Ground-state bootstrap of a chain of quartic oscillators

On the whole of ℝ⁴, with ħ = 1, H = ½(p_x² + p_y² + p_z² + p_w²) + V and
  V = (x⁴ + y⁴ + z⁴ + w⁴) + [(x − y)² + (y − z)² + (z − w)²].
Bound the ground energy E₀ on both sides.

Bounds, including derived ones, are rounded outwards (lower ones down, upper ones up). Widths and growth factors come from the printed numbers, and keep two significant digits.

Expanded, V = x⁴ + y⁴ + z⁴ + w⁴ + x² − 2xy + 2y² − 2yz + 2z² − 2zw + w². The ground state is invariant under (x, y, z, w) → (−x, −y, −z, −w) and (x, y, z, w) → (w, z, y, x). The partial derivatives of V are
  V_x = 4x³ + 2x − 2y
  V_y = 4y³ − 2x + 4y − 2z
  V_z = 4z³ − 2y + 4z − 2w
  V_w = 4w³ − 2z + 2w
Stationarity, ⟨[H, O]⟩ = 0, gives
  O = xp_x: ⟨p_x²⟩ = 4⟨x⁴⟩ + 2⟨x²⟩ − 2⟨xy⟩
  O = yp_y: ⟨p_y²⟩ = 4⟨y⁴⟩ − 2⟨xy⟩ + 4⟨y²⟩ − 2⟨yz⟩
  O = xp_y − yp_x: −4⟨x³y⟩ + 4⟨xy³⟩ − 2⟨x²⟩ + 2⟨xy⟩ − 2⟨xz⟩ + 2⟨y²⟩ = 0
  O = xp_z − zp_x: −4⟨x³z⟩ + 4⟨xz³⟩ − 2⟨xy⟩ + 2⟨xz⟩ − 2⟨xw⟩ + 2⟨yz⟩ = 0
  O = yp_w − wp_y: −4⟨y³w⟩ + 4⟨yw³⟩ + 2⟨xw⟩ − 2⟨yz⟩ − 2⟨yw⟩ + 2⟨zw⟩ = 0
  O = zp_w − wp_z: −4⟨z³w⟩ + 4⟨zw³⟩ + 2⟨yw⟩ − 2⟨z²⟩ − 2⟨zw⟩ + 2⟨w²⟩ = 0
So E₀ = ⟨ε⟩, with ε = 3x⁴ + 3y⁴ + 3z⁴ + 3w⁴ + 2x² − 4xy + 4y² − 4yz + 4z² − 4zw + 2w².

Every state has ⟨O†O⟩ ≥ 0, and the ground state also has ⟨O†[H, O]⟩ ≥ 0, as O cannot lower its energy. For O = ∂_x + W, with a polynomial W, these are ⟨P⟩ ≥ 0 and ⟨N⟩ ≥ 0, where
  P = xV_x + W² − W_x, N = ½V_xx − 2WV_x + 0.5|∇W|², and likewise in the other variables.

From below:
  O = ∂_x + 1.7x − 0.5y − 0.1z: P₁ = 4x⁴ + 4.89x² − 3.7xy − 0.34xz + 0.25y² + 0.1yz + 0.01z² − 1.7
  O = ∂_y − 0.5x + 2.1y − 0.5z − 0.1w: P₂ = 4y⁴ + 0.25x² − 4.1xy + 0.5xz + 0.1xw + 8.41y² − 4.1yz − 0.42yw + 0.25z² + 0.1zw + 0.01w² − 2.1
  O = ∂_z − 0.1x − 0.5y + 2.1z − 0.5w: P₃ = 4z⁴ + 0.01x² + 0.1xy − 0.42xz + 0.1xw + 0.25y² − 4.1yz + 0.5yw + 8.41z² − 4.1zw + 0.25w² − 2.1
  O = ∂_w − 0.1y − 0.5z + 1.7w: P₄ = 4w⁴ + 0.01y² + 0.1yz − 0.34yw + 0.25z² − 3.7zw + 4.89w² − 1.7
  ε − 0.5P₁ − 0.5P₂ − 0.5P₃ − 0.5P₄ = x⁴ + y⁴ + z⁴ + w⁴ − 0.575x² − 0.15xy + 0.13xz − 0.1xw − 0.46y² + 0.13yw − 0.46z² − 0.15zw − 0.575w² + 3.8
This is 3.38 plus a sum of squares, whose exact Gram matrix has size 10.
Hence E₀ ≥ 3.38.

From above:
  O = ∂_x + 2.8x: N₅ = −22.4x⁴ − 5.2x² + 11.2xy + 4.92
  O = ∂_y + 3y: N₆ = −24y⁴ + 12xy − 18y² + 12yz + 6.5
  O = ∂_z + 3z: N₇ = −24z⁴ + 12yz − 18z² + 12zw + 6.5
  O = ∂_w + 2.8w: N₈ = −22.4w⁴ + 11.2zw − 5.2w² + 4.92
  −ε − 0.18N₅ − 0.17N₆ − 0.17N₇ − 0.18N₈ = 1.032x⁴ + 1.08y⁴ + 1.08z⁴ + 1.032w⁴ − 1.064x² − 0.056xy − 0.94y² − 0.08yz − 0.94z² − 0.056zw − 1.064w² − 3.9812
This equals −5.06 + vᵀGv, where the positive pivots of G's Gaussian elimination show that it is a sum of squares:
  v = (w², zw, z², yz, y², xy, x², 1), G = [1.032, 0, −0.03, 0, 0, 0, 0, −0.532; 0, 0.06, 0, 0, 0, 0, 0, −0.028; −0.03, 0, 1.08, 0, −0.05, 0, 0, −0.47; 0, 0, 0, 0.1, 0, 0, 0, −0.04; 0, 0, −0.05, 0, 1.08, 0, −0.03, −0.47; 0, 0, 0, 0, 0, 0.06, 0, −0.028; 0, 0, 0, 0, −0.03, 0, 1.032, −0.532; −0.532, −0.028, −0.47, −0.04, −0.47, −0.028, −0.532, 1.0788], pivots ≈ 1.0, 0.060, 1.1, 0.10, 1.1, 0.060, 1.0, 0.030
Hence E₀ ≤ 5.06.

Give weight 1 to x, y, z and w and weight 2 to each momentum. Both conditions, for all O up to a total weight, and stationarity, for products of two such O, form a semidefinite program in the moments. Its least and greatest ⟨H⟩ bound E₀, and its duals are checked exactly. The width between the bounds is relative to the zero-point energy, E₀ − min V ≈ 4.01.

constraints | free moments | lower | upper | width | seconds
⟨V⟩ with position moments only | 25 | 0 | none | — | 0.05
weight 2, without ⟨O†[H, O]⟩ ≥ 0 | 23 | 3.51 | none | — | 0.06
weight 2 (19 operators) | 23 | 3.51 | 4.87 | 0.34 | 0.1
weight 3 (55 operators) | 79 | 4.0118 | 4.052 | 0.010 | 0.8
weight 4 (140 operators) | 209 | 4.014479 | 4.01480 | 8.0×10⁻⁵ | 14

Trial states give E₀ ≤ 4.14 (Hartree product) and E₀ ≤ 4.014491 (15 oscillator states a variable). The bootstrap's upper bound passes the first at weight 3.

With constraints left out at weight 3, each bound's distance from the opposite end of the best interval, [4.014479, 4.014491], grows by the factor in brackets:

restriction | lower | upper
momenta appear in no product | 4.0056 (×3.3) | 4.61 (×16)
no O above weight 2 mixes variables | 4.0086 (×2.2) | 4.063 (×1.3)
no O above weight 2 mixes three variables | 4.0118 (×1.0) | 4.052 (×1.0)
⟨O†O⟩ only without momenta | 2.26 (×650) | 4.67 (×17)
⟨O†O⟩ only to weight 2 | 3.51 (×190) | 4.87 (×23)

The same constraints bound other means. The further columns are uncertified.

mean of | certified at weight 3 | a loose optimum at weight 2, without ⟨O†[H, O]⟩ ≥ 0 | Hartree product state
x² | [0.2398, 0.2479] | 0.32 | 0.23
y² | [0.2144, 0.2197] | 0.27 | 0.20
xy | [0.0429, 0.0485] | 0.086 | 0 within 10⁻⁴
yw | [0.0098, 0.0155] | 0.034 | 0 within 10⁻⁴
x⁴ | [0.1665, 0.1735] | 0.10 | 0.15
p_x² | [1.069, 1.088] | 0.86 | 1.08

The covariance of x and y is in [0.0429, 0.0485], so they are correlated. O = x + 0.99y + 0.99z + w − 0.09x³ − 0.05x²y − 0.01x²z − 0.01yw² − 0.05zw² − 0.09w³ has zero mean, ⟨O[H, O]⟩ ≤ 1.8285 and ⟨O²⟩ ≥ 1.1, so E₁ − E₀ ≤ 1.663 (diagonalization gives 1.589). The variance of y is at least 0.214, so the dipole sum rule makes its polarizability at least 4 × 0.214² ≥ 0.183.